Certified correlations of the spin-½ XXZ bond-alternating chain with a field along z

Each cell n ∈ ℤ has spins aₙ and bₙ of length ½ (ħ = 1), and

H = Σₙ [aˣₙbˣₙ + aʸₙbʸₙ + 1.5 (aᶻₙbᶻₙ + bˣₙaˣₙ₊₁ + bʸₙaʸₙ₊₁) + 2.25 bᶻₙaᶻₙ₊₁ − 0.5 (aᶻₙ + bᶻₙ)].

Bound the mean of O = aᶻₙ, averaged over n, in every ground state, and then other correlations.

Bounds are rounded outwards (lower ones down, upper ones up). Widths come from the printed bounds.

The spectrum of O runs from −0.5 to 0.5. A matrix-product state of bond dimension χ = 32 has energy at most U = −1.4084 per cell. A ground state of H is a trial state for H + tΣₙO, so if that operator's energy is at least L(t), then t⟨O⟩ ≥ L(t) − U.

For t = 0.25, that operator is the sum of the translates of

K = 0.42 (aˣ₁bˣ₁ + aʸ₁bʸ₁) + 0.58 (aˣ₂bˣ₂ + aʸ₂bʸ₂) + 0.62 aᶻ₁bᶻ₁ + 0.88 aᶻ₂bᶻ₂ + 1.14 (bˣ₁aˣ₂ + bʸ₁aʸ₂) + 0.36 (bˣ₂aˣ₃ + bʸ₂aʸ₃) + 1.72 bᶻ₁aᶻ₂ + 0.53 bᶻ₂aᶻ₃ − 0.12 aᶻ₁ + 0.03 aᶻ₂ − 0.16 aᶻ₃ − 0.3 bᶻ₁ − 0.2 bᶻ₂.

The lowest sectors of K begin at −1.464 for total Sᶻ = −½, −1.4655 for ½ and −1.208 for 3/2. So ⟨O⟩ ≥ (−1.466 + 1.4084)/0.25 ≥ −0.231.

For t = −1, take

K = aˣ₂bˣ₂ + aʸ₂bʸ₂ + 1.5 aᶻ₂bᶻ₂ + 0.9 (bˣ₁aˣ₂ + bʸ₁aʸ₂) + 0.6 (bˣ₂aˣ₃ + bʸ₂aʸ₃) + 1.7 bᶻ₁aᶻ₂ + 0.55 bᶻ₂aᶻ₃ − 1.4 aᶻ₂ − 0.1 aᶻ₃ − 0.8 bᶻ₁ + 0.3 bᶻ₂.

The lowest sectors of K begin at −1.292 for total Sᶻ = −1, −1.7414 for 0 and −1.650 for 1. So ⟨O⟩ ≤ (−1.742 + 1.4084)/(−1) ≤ 0.334.

Averaged over translations, any state's density matrix on the consecutive sites a₁, b₁, a₂, b₂, a₃, b₃, a₄, b₄ (written a₁…b₄) has equal marginals on its first and last six spins. Minimizing the energy over all such matrices, at round values of t picked with hindsight from the optimization below, gives:

t | L(t) | ⟨O⟩
−0.2 | −1.4407 | ≤ 0.162
−0.1 | −1.4238 | ≤ 0.154
−0.05 | −1.4192 | ≤ 0.216
0.05 | −1.4192 | ≥ −0.216
0.1 | −1.4238 | ≥ −0.154
0.2 | −1.4407 | ≥ −0.162

With t optimized for each side, and shown rounded, the interval closes as follows. Each row rests on separate certificates, which are not printed. Widths are fractions of the operator's spectral range.

best cluster tried of each length, by L(0) | L(0) | best t (lower, upper) | ⟨O⟩ | width | time
a₁b₁a₂ | −1.543 | 0.55, −3.2 | −0.401 to 0.448 | 85% | 0.04 s
b₁…a₃ | −1.511 | 0.756, −0.756 | −0.327 to 0.327 | 65% | 0.05 s
a₁…a₃ | −1.436 | 0.267, −0.2616 | −0.225 to 0.228 | 45% | 0.09 s
a₁…b₃ | −1.436 | 0.267, −0.267 | −0.225 to 0.225 | 45% | 0.1 s
a₁…a₄ | −1.4176 | 0.128, −0.128 | −0.150 to 0.150 | 30% | 0.2 s
a₁…b₄ | −1.4176 | 0.128, −0.128 | −0.150 to 0.150 | 30% | 0.7 s

Without any U, a₁…b₄ allows −0.5 to 0.5; with U = −0.937 (χ = 1), −0.5 to 0.5; with U = −1.361 (χ = 2), −0.332 to 0.332.

The same method bounds other means. The last two columns, from the density matrix that gives L(0) and from the trial state, are uncertified.

operator | spectral range | proved on a₁…b₄ | width | at L(0) | trial state
aˣₙbˣₙ + aʸₙbʸₙ | 1 | −0.177 to −0.067 | 11% | −0.119 | −0.100
aᶻₙbᶻₙ | 0.5 | −0.128 to −0.056 | 14% | −0.092 | −0.077
bˣₙaˣₙ₊₁ + bʸₙaʸₙ₊₁ | 1 | −0.466 to −0.377 | 8.9% | −0.428 | −0.444
bᶻₙaᶻₙ₊₁ | 0.5 | −0.244 to −0.210 | 6.8% | −0.230 | −0.235
aᶻₙ | 1 | −0.150 to 0.150 | 30% | 0.000 | 0.000
aᶻₙaᶻₙ₊₁ | 0.5 | 0.044 to 0.109 | 13% | 0.076 | 0.066
aˣₙaˣₙ₊₁ + aʸₙaʸₙ₊₁ | 1 | 0.042 to 0.106 | 6.4% | 0.073 | 0.068
aᶻₙbᶻₙ₊₁ | 0.5 | −0.099 to −0.012 | 17% | −0.057 | −0.028
aˣₙbˣₙ₊₁ + aʸₙbʸₙ₊₁ | 1 | −0.097 to 0.017 | 11% | −0.045 | −0.018

These averages over n have consequences. The spins bₙ and aₙ₊₁ are entangled for at least some n, as −0.377 < −0.25, the limit for separable states. The signs of ⟨aᶻₙ⟩ and ⟨aˣₙbˣₙ₊₁ + aʸₙbʸₙ₊₁⟩ stay open.